A lower bound from overlapping impurity models for an 11-site piece of the triangular lattice in the Hubbard model

The sites, with one orbital each, lie on a triangular grid:

   1       2
 3   4   5   6   7   8
   9      10      11

The 15 nearest-neighbour bonds are 3–4–5–6–7–8, 1–3, 1–4, 2–5, 2–6, 3–9, 4–9, 5–10, 6–10, 7–11 and 8–11. The Hamiltonian is H = −t Σ hᵢⱼ + Σ εᵢnᵢ + U Σ nᵢ↑nᵢ↓, where hᵢⱼ = Σσ (c†ᵢσ cⱼσ + h.c.) hops along a bond. Here t = 1 and U = 1, so energies are in units of t. The site energy εᵢ is −3 on site 5, and 0 elsewhere.

We bound E₀, the lowest energy of this finite lattice model with 13 electrons, by writing H as small impurity models plus free electrons.

Bounds are rounded outwards (lower ones down, upper ones up). Gaps and their percentages come from the printed numbers.

The one-electron levels are −4.348, −2.503, −2.092, −0.512, 0 (twice), 0.760, 1, 1.169, 1.634 and 1.892, so 13 free electrons leave an open shell, with one in the orbital at 0.760. The best determinant found gives −14.038 and a Lanczos vector of spin 1/2 over 152,460 determinants gives E₀ ≤ −14.187. The difference, 0.149, serves as the correlation energy.

Let P be the spin-summed density matrix of free electrons at a temperature τ. For τ = 0.2, the best of seven tried for single sites, the chemical potential is 0.64 and the occupations, each rounded from its full value, are over 1.99 (×3), 1.99, 1.92 (×2), 0.72, 0.29, 0.14, 0.01 and under 0.01. In P, site i is tied to just one other orbital, its bath fᵢ ∝ Σ Pᵢⱼcⱼ over j ≠ i. Since n↑n↓ = 0.5(n − 1)² + 0.5(n − 1), we take from H, for each site, the two-orbital piece 0.5(nᵢ − 1)² − vΣσ(c†ᵢσfᵢσ + h.c.) + a(nᵢ − 1) + b(Σσ f†ᵢσfᵢσ − 1), with fᵢ normalized. What remains has no interaction, and the lowest energies of all the parts add up to a lower bound, although the fᵢ overlap. A piece's lowest energy is taken over all electron numbers. Below, fᵢ is row i of 100P, rounded and without its smallest entries, for the first of the equivalent sites; v, a and b are tuned; and the slack is the piece's mean in the symmetry-averaged trial state less its bound.

sites | fᵢ ∝ | v | a | b | energy ≥ | slack
1, 9 | −56c₉ + 51c₃ + 44c₄ − 10c₅ + 4c₆ | 0.4 | −0.41 | 0.08 | −0.6664 | 0.011
2, 10 | 53c₆ − 47c₁₀ + 15c₅ − 13c₄ + 6c₃ − 6c₈ − 6c₁₁ − 3c₇ | 0.2 | −0.58 | −0.12 | −0.3010 | 0.028
3 | 51c₁ + 51c₉ + 47c₄ − 17c₅ + 7c₆ + 6c₂ + 6c₁₀ | 0.45 | −0.27 | −0.49 | −0.7063 | 0.041
4 | 47c₃ + 44c₁ + 44c₉ + 37c₅ − 13c₂ − 13c₆ − 13c₁₀ | 0.41 | −0.2 | −0.45 | −0.6307 | 0.046
5 | 37c₄ − 17c₃ + 15c₂ + 15c₁₀ − 13c₇ − 10c₁ − 10c₉ + 7c₈ + 7c₁₁ | 0.22 | −1.02 | −0.08 | −0.6116 | 0.007
6 | 54c₇ + 53c₂ + 53c₁₀ − 15c₈ − 15c₁₁ − 13c₄ + 7c₃ + 4c₁ + 4c₉ | 0.59 | −0.19 | −0.03 | −0.9632 | 0.028
7 | 54c₆ + 44c₈ + 44c₁₁ − 13c₅ − 3c₂ − 3c₁₀ | 0.29 | −0.2 | −0.26 | −0.3832 | 0.071
8, 11 | 65c₁₁ + 44c₇ − 15c₆ + 7c₅ − 6c₂ − 6c₁₀ | 0.36 | −0.24 | −0.35 | −0.5169 | 0.032

The 11 pieces add up to at least −6.2636. H's one-body matrix less theirs has eigenvalues e = −3.141, −0.771, −0.515, 0.770, 0.881, 0.885, 0.886, 0.887, 0.893, 1.177 and 1.478, and the remainder is Σ e(n − 1) over those orbitals, plus Σεᵢ + (U/2)(13 − 11) = −2. With 13 electrons Σ e(n − 1) is at least −6.327, so E₀ ≥ −2 − 6.327 − 6.2636 = −14.5906. The 11 pieces' slacks add up to 0.335, which is 83% of the 0.4036 between this and the upper bound.

With P unrounded, τ sets how far the baths reach. A piece can also be a bond with its baths (orthogonalized to it and each other), any one-body terms and tuned shares of U. Each bound is found and verified in about 0.2 s for sites and 1.4 s for bonds, and gaps are shares of the correlation energy.

τ | neighbours' share of Σ Pᵢⱼ², i ≠ j | E₀ ≥ from 11 sites | gap | E₀ ≥ from 15 bonds | gap
0.1 | 79% | −14.641 | 305% | −14.327 | 94%
0.2 | 80% | −14.570 | 257% | −14.319 | 89%
0.3 | 84% | −14.607 | 282% | −14.316 | 87%
0.5 | 90% | −14.646 | 308% | −14.326 | 93%
0.7 | 94% | −14.656 | 315% | −14.345 | 106%
1 | 97% | −14.655 | 314% | −14.366 | 120%
2 | 99% | −14.673 | 326% | −14.386 | 134%

At τ = 0.3, the 20 connected triples with their baths (up to six orbitals, 49 s) give E₀ ≥ −14.229, a gap of 28%. Without baths, the bounds and gaps are −15.762 (1057%) for sites, −15.444 (844%) for bonds, −14.622 (292%) for triples and −14.411 (150%) for connected sets of four. At best, −14.229 ≤ E₀ ≤ −14.187. At other U, the best of those temperatures give:

U | best determinant | E₀ ≤ | τ | E₀ ≥ from sites | gap | τ | E₀ ≥ from bonds | gap
0.5 | −16.0799 | −16.1150 | 0.2 | −16.2956 | 515% | 0.2 | −16.1612 | 132%
2 | −10.084 | −10.671 | 0.2 | −11.572 | 153% | 0.5 | −11.017 | 59%
4 | −3.944 | −4.843 | 0.2 | −6.615 | 197% | 0.7 | −5.724 | 98%
8 | 5.410 | 4.629 | 1 | 2.119 | 321% | 1 | 3.337 | 165%